Shooting with a truncated series for a quadratic-plus-quartic potential on the half-line

(a) A particle on the half-line x > 0, with ψ(0) = 0, has H = −d²/dx² + V with V = 2x⁴ − x²/4 (ħ²/2m = 1). E₀ is its lowest energy. Enclose E₀ with a few terms of a Taylor series.
(b) As in (a), with V = 2x⁴ − x²/2.
(c) As in (a), with V = 2x⁴ − x².

Bounds are rounded outwards (lower ones down, upper ones up). Gaps and percentages come from the rounded numbers as printed.

(a) Writing ψ = xf(x) makes f a radial function in 3 dimensions, with ∇²f = f″ + 2f′/x and weight x².

Solve (H − E)Pφ = 0 by a series P = Σcₙxⁿ with c₀ = 1, and cut it off, leaving (H − E)Pφ = Rφ. If P > 0 and R ≥ 0, Barta's inequality gives E₀ ≥ E. If R ≤ 0 up to a first zero of P, then Pφ cut off there is a trial state, and E₀ ≤ E.

With E = 4 and φ = e^(−x²/2), n(n + 1)cₙ = (2n − 5)cₙ₋₂ − (5/4)cₙ₋₄ + 2cₙ₋₆. So c₂ = (−1)/6 = −1/6, c₄ = (−1/2 − 5/4)/20 = −7/80 and c₆ = (−49/80 + 5/24 + 2)/42 = 383/10080. Stopping there,
  P = 383x⁶/10080 − 7x⁴/80 − x²/6 + 1 = (x² − 3)²(383x²/10080 + 1/9) + 37x⁴/1260 + 177x²/1120 > 0
  R = 383x¹⁰/5040 − 8971x⁸/40320 + 3911x⁶/20160 = (383/5040)x⁶(x² − 3/2)² + 221x⁸/40320 + 29x⁶/1260 ≥ 0
so E₀ ≥ 4.

With E = 5 and φ = e^(−5x²/4), n(n + 1)cₙ = (5n − 15/2)cₙ₋₂ − (13/2)cₙ₋₄ + 2cₙ₋₆. So c₂ = (5/2)/6 = 5/12, c₄ = (125/24 − 13/2)/20 = −31/480 and c₆ = (−93/64 − 65/24 + 2)/42 = −415/8064. Stopping there,
  P(2) = 1 + 5/3 − 31/30 − 415/126 < 0
  −R = 415x¹⁰/4032 − 16559x⁸/80640 + 33823x⁶/80640 = (415/4032)x⁶(x² − 1)² + 41x⁸/80640 + 25523x⁶/80640 ≥ 0 up to x = 2
so E₀ ≤ 5.

So 4.00 ≤ E₀ ≤ 5.00, a gap of 22% of the zero-point energy (4.61). Numerically (uncertified) E₀ ≈ 4.607. On the same scale the lower bound misses it by 13%, and the upper by 8.5%.

(b) With E = 4 and φ = e^(−x²/2), n(n + 1)cₙ = (2n − 5)cₙ₋₂ − (3/2)cₙ₋₄ + 2cₙ₋₆. So c₂ = (−1)/6 = −1/6, c₄ = (−1/2 − 3/2)/20 = −1/10 and c₆ = (−7/10 + 1/4 + 2)/42 = 31/840. Stopping there,
  P = 31x⁶/840 − x⁴/10 − x²/6 + 1 = (x² − 3)²(31x²/840 + 1/9) + 13x⁴/1260 + 47x²/280 > 0
  R = 31x¹⁰/420 − 143x⁸/560 + 187x⁶/840 = (31/420)x⁶(x² − 429/248)² + 209x⁶/119040 ≥ 0
so E₀ ≥ 4.

With E = 9/2 and φ = e^(−5x²/4), n(n + 1)cₙ = (5n − 7)cₙ₋₂ − (27/4)cₙ₋₄ + 2cₙ₋₆. So c₂ = 3/6 = 1/2, c₄ = (13/2 − 27/4)/20 = −1/80 and c₆ = (−23/80 − 27/8 + 2)/42 = −19/480. Stopping there,
  P(3) = 1 + 9/2 − 81/80 − 4617/160 < 0
  −R = 19x¹⁰/240 − 31x⁸/128 + 71x⁶/320 = (19/240)x⁶(x² − 465/304)² + 14261x⁶/389120 ≥ 0 up to x = 3
so E₀ ≤ 9/2 = 4.5.

So 4.00 ≤ E₀ ≤ 4.50, a gap of 11% of the zero-point energy (4.45). Numerically (uncertified) E₀ ≈ 4.422. On the same scale the lower bound misses it by 9.5%, and the upper by 1.8%.

(c) With E = 11/3 and φ = e^(−x²/2), n(n + 1)cₙ = (2n − 14/3)cₙ₋₂ − 2cₙ₋₄ + 2cₙ₋₆. So c₂ = (−2/3)/6 = −1/9, c₄ = (−10/27 − 2)/20 = −16/135 and c₆ = (−352/405 + 2/9 + 2)/42 = 274/8505. Stopping there,
  P = 274x⁶/8505 − 16x⁴/135 − x²/9 + 1 = (x² − 3)²(274x²/8505 + 212/2835) + x²/21 + 103/315 > 0
  R = 548x¹⁰/8505 − 2564x⁸/8505 + 9694x⁶/25515 = (548/8505)x⁶(x² − 641/274)² + 19087x⁶/699111 ≥ 0
so E₀ ≥ 11/3 > 3.66.

With E = 13/3 and φ = e^(−x²), n(n + 1)cₙ = (4n − 19/3)cₙ₋₂ − 5cₙ₋₄ + 2cₙ₋₆. So c₂ = (5/3)/6 = 5/18 and c₄ = (145/54 − 5)/20 = −25/216. Stopping there,
  P(3) = 1 + 5/2 − 75/8 < 0
  −R = 25x⁸/108 − 245x⁶/216 + 929x⁴/648 = (25/108)x⁴(x² − 49/20)² + 229x⁴/5184 ≥ 0 up to x = 3
so E₀ ≤ 13/3 < 4.34.

So 3.66 ≤ E₀ ≤ 4.34, a gap of 16% of the zero-point energy (4.17). Numerically (uncertified) E₀ ≈ 4.041. On the same scale the lower bound misses it by 9.1%, and the upper by 7.2%.